Staging in an intercalation compound, with V₂, V₃, V₄, V₅, W and μ

Each gallery of an infinite layered host is empty or full, n = 0 or 1, and full galleries must be at least 2 apart. The energy is the sum over i of w = V₂nᵢ₋₂nᵢ + V₃nᵢ₋₃nᵢ + V₄nᵢ₋₄nᵢ + V₅nᵢ₋₅nᵢ + Wnᵢ₋₄nᵢ₋₂nᵢ − μnᵢ. Bound the least energy per gallery, E₀, over all sequences, for (V₂, V₃, V₄, V₅, W, μ) = (2, 3, 2, −1, 1, 4), (1, 3, 2, 1, 2, 4) and (2, 2, 2, 2, 1, 5).

A sequence is a walk v → v′ on 13 states, the last five symbols, and w(x) is the cost of appending x, with × if that is forbidden. For any function u, u(v′) − u(v) telescopes, so E₀ ≥ min [w + u(v′) − u(v)] over all steps. Any cycle's mean cost is an upper bound, and the best u reaches the minimum mean cycle.

For (2, 3, 2, −1, 1, 4), no step is cheaper than appending 1 to 10000, so E₀ ≥ −1 − 4 = −5. Howard's policy iteration chooses one step p from each state, at first the cheapest. It keeps the best cycle, reroutes the states that miss it, and solves u(v) = w − (cycle mean) + u(v′) along p. The next round takes the steps of least w + u(v′). The table gives each round's p, after rerouting, and its u.

v | w(0) | w(1) | p₁ | u₁ | p₂ | u₂ | p₃ | u₃
00000 | 0 | −4 | 1 | −3 | 1 | −3 | 1 | −3
00001 | 0 | × | 0 | 0 | 0 | 0 | 0 | 0
00010 | 0 | −2 | 1 | −1 | 1 | −1 | 1 | −1
00100 | 0 | −1 | 1 | −1 | 1 | −1 | 0 | −2
00101 | 0 | × | 0 | 0 | 0 | 0 | 0 | 0
01000 | 0 | −2 | 1 | −1 | 0 | −3 | 0 | −3
01001 | 0 | × | 0 | −1 | 0 | −1 | 0 | −1
01010 | 0 | 1 | 0 | −1 | 0 | −1 | 0 | −1
10000 | 0 | −5 | 1 | −4 | 1 | −4 | 1 | −4
10001 | 0 | × | 0 | 0 | 0 | 0 | 0 | 0
10010 | 0 | −3 | 1 | −2 | 1 | −2 | 1 | −2
10100 | 0 | −2 | 1 | −2 | 1 | −2 | 1 | −2
10101 | 0 | × | 0 | 0 | 0 | 0 | 0 | 0

Gaps are relative to the full range of the energy per gallery, from the minimum to the maximum mean cycle, 3/2.
Round 1: repeating (00101) gives E₀ ≤ −1. The worst step, 01000 → 10000, gives E₀ ≥ −4 + 1 = −3, a gap of 133%.
Round 2: repeating (00101) gives E₀ ≤ −1. The worst step, 00100 → 01000, gives E₀ ≥ −3 + 1 = −2, a gap of 67%.
Round 3: repeating (00101) gives E₀ ≤ −1. Take u = u₃. Then no excess Δ = w + u(v′) − u(v) + 1 is negative:

v | u | Δ(0) | Δ(1)
00000 | −3 | 1 | 0
00001 | 0 | 0 | ×
00010 | −1 | 0 | 0
00100 | −2 | 0 | 1
00101 | 0 | 0 | ×
01000 | −3 | 0 | 2
01001 | −1 | 0 | ×
01010 | −1 | 0 | 3
10000 | −4 | 2 | 0
10001 | 0 | 0 | ×
10010 | −2 | 1 | 0
10100 | −2 | 0 | 0
10101 | 0 | 0 | ×

Δ vanishes along 00001 → 00010 → 00100 → 01000 → 10000 → 00001, which repeats (00001), which is stage 5, so E₀ = (V₅ − μ)/5 = −1. Other cycles, such as (00101) and (0000101), have no excess either. In all, 12 steps on 10 states lie on such cycles. The largest eigenvalue of their adjacency matrix is the root 1.1793 of x¹⁰ − 2x⁵ − x³ + 1, whose logarithm, 0.165, is the residual entropy per gallery. Now vary μ alone. As E₀ is concave, certificates at the crossings and limits (not shown) prove the whole table.

a ground state | E₀ | range
(0) | 0 | μ ≤ −1
(00001) | (−1 − μ)/5 | −1 ≤ μ ≤ 4
(00101) | (3 − 2μ)/5 | 4 ≤ μ ≤ 19
(01) | (5 − μ)/2 | μ ≥ 19

For (1, 3, 2, 1, 2, 4), no step is cheaper than appending 1 to 00000, so E₀ ≥ −4.

v | w(0) | w(1) | p₁ | u₁ | p₂ | u₂
00000 | 0 | −4 | 1 | −7/3 | 1 | 0
00001 | 0 | × | 0 | 5/6 | 0 | 25/8
00010 | 0 | −3 | 1 | 0 | 1 | 9/4
00100 | 0 | −1 | 1 | 5/3 | 0 | 21/8
00101 | 0 | × | 0 | 13/6 | 0 | 35/8
01000 | 0 | −2 | 1 | −1/3 | 0 | 7/4
01001 | 0 | × | 0 | 11/6 | 0 | 33/8
01010 | 0 | 1 | 0 | 4/3 | 0 | 7/2
10000 | 0 | −3 | 1 | −4/3 | 0 | 7/8
10001 | 0 | × | 0 | 5/6 | 0 | 25/8
10010 | 0 | −2 | 1 | 1 | 1 | 13/4
10100 | 0 | 0 | 0 | 1/2 | 0 | 21/8
10101 | 0 | × | 0 | 13/6 | 0 | 35/8

Gaps are relative to the full range, 11/8.
Round 1: repeating (100010) gives E₀ ≤ −5/6. The worst step, 00100 → 01000, gives E₀ ≥ −1/3 − 5/3 = −2, a gap of 85%.
Round 2: repeating (10100000) gives E₀ ≤ −7/8. Take u = u₂. Then no excess Δ = w + u(v′) − u(v) + 7/8 is negative:

v | u | Δ(0) | Δ(1)
00000 | 0 | 7/8 | 0
00001 | 25/8 | 0 | ×
00010 | 9/4 | 5/4 | 0
00100 | 21/8 | 0 | 11/8
00101 | 35/8 | 0 | ×
01000 | 7/4 | 0 | 1/4
01001 | 33/8 | 0 | ×
01010 | 7/2 | 0 | 11/4
10000 | 7/8 | 0 | 1/8
10001 | 25/8 | 0 | ×
10010 | 13/4 | 1/4 | 0
10100 | 21/8 | 0 | 19/8
10101 | 35/8 | 0 | ×

Δ vanishes along 00101 → 01010 → 10100 → 01000 → 10000 → 00000 → 00001 → 00010 → 00101, which repeats (00000101), with spacings 6 and 2, so E₀ = (V₂ − 2μ)/8 = −7/8. No other cycle ties. A cheapest fault, …(00000101) 0000101 (00000101)…, pays 1/8 on 10000 → 00001. Now vary μ alone.

a ground state | E₀ | range
(0) | 0 | μ ≤ 0
(000001) | −μ/6 | 0 ≤ μ ≤ 3/2
(00000101) | (1 − 2μ)/8 | 3/2 ≤ μ ≤ 9/2
(000101) | (3 − 2μ)/6 | 9/2 ≤ μ ≤ 21/2
(00101) | (6 − 2μ)/5 | 21/2 ≤ μ ≤ 13
(01) | (5 − μ)/2 | μ ≥ 13

For (2, 2, 2, 2, 1, 5), no step is cheaper than appending 1 to 00000, so E₀ ≥ −5.

v | w(0) | w(1) | p₁ | u₁ | p₂ | u₂
00000 | 0 | −5 | 1 | −34/5 | 1 | −3
00001 | 0 | × | 0 | −11/5 | 0 | 1
00010 | 0 | −3 | 1 | −13/5 | 1 | 0
00100 | 0 | −3 | 1 | −14/5 | 0 | 0
00101 | 0 | × | 0 | 0 | 0 | 2
01000 | 0 | −3 | 1 | −24/5 | 1 | −1
01001 | 0 | × | 0 | −1/5 | 0 | 2
01010 | 0 | 0 | 0 | −2/5 | 0 | 1
10000 | 0 | −3 | 1 | −24/5 | 0 | −2
10001 | 0 | × | 0 | −11/5 | 0 | 1
10010 | 0 | −1 | 1 | −3/5 | 0 | 1
10100 | 0 | −1 | 1 | −4/5 | 0 | 0
10101 | 0 | × | 0 | 0 | 0 | 2

Gaps are relative to the full range, 1.
Round 1: repeating (00101) gives E₀ ≤ −2/5. The worst step, 10100 → 01000, gives E₀ ≥ −24/5 + 4/5 = −4, a gap of 360%.
Round 2: repeating (100010) gives E₀ ≤ −1. Take u = u₂. Then no excess Δ = w + u(v′) − u(v) + 1 is negative:

v | u | Δ(0) | Δ(1)
00000 | −3 | 1 | 0
00001 | 1 | 0 | ×
00010 | 0 | 1 | 0
00100 | 0 | 0 | 0
00101 | 2 | 0 | ×
01000 | −1 | 0 | 0
01001 | 2 | 0 | ×
01010 | 1 | 0 | 2
10000 | −2 | 0 | 1
10001 | 1 | 0 | ×
10010 | 1 | 0 | 1
10100 | 0 | 0 | 2
10101 | 2 | 0 | ×

Δ vanishes along 01001 → 10010 → 00100 → 01001, which repeats (001), which is stage 3, so E₀ = (V₃ − μ)/3 = −1. Other cycles, such as (000101) and (00000101), have no excess either. In all, 13 steps on 12 states lie on such cycles. The largest eigenvalue of their adjacency matrix is the root 1.1049 of x⁸ − x² − 1, whose logarithm, 0.100, is the residual entropy per gallery. Now vary μ alone.

a ground state | E₀ | range
(0) | 0 | μ ≤ 0
(000001) | −μ/6 | 0 ≤ μ ≤ 3
(00000101) | (1 − μ)/4 | 3 ≤ μ ≤ 5
(001) | (2 − μ)/3 | 5 ≤ μ ≤ 11
(01) | (5 − μ)/2 | μ ≥ 11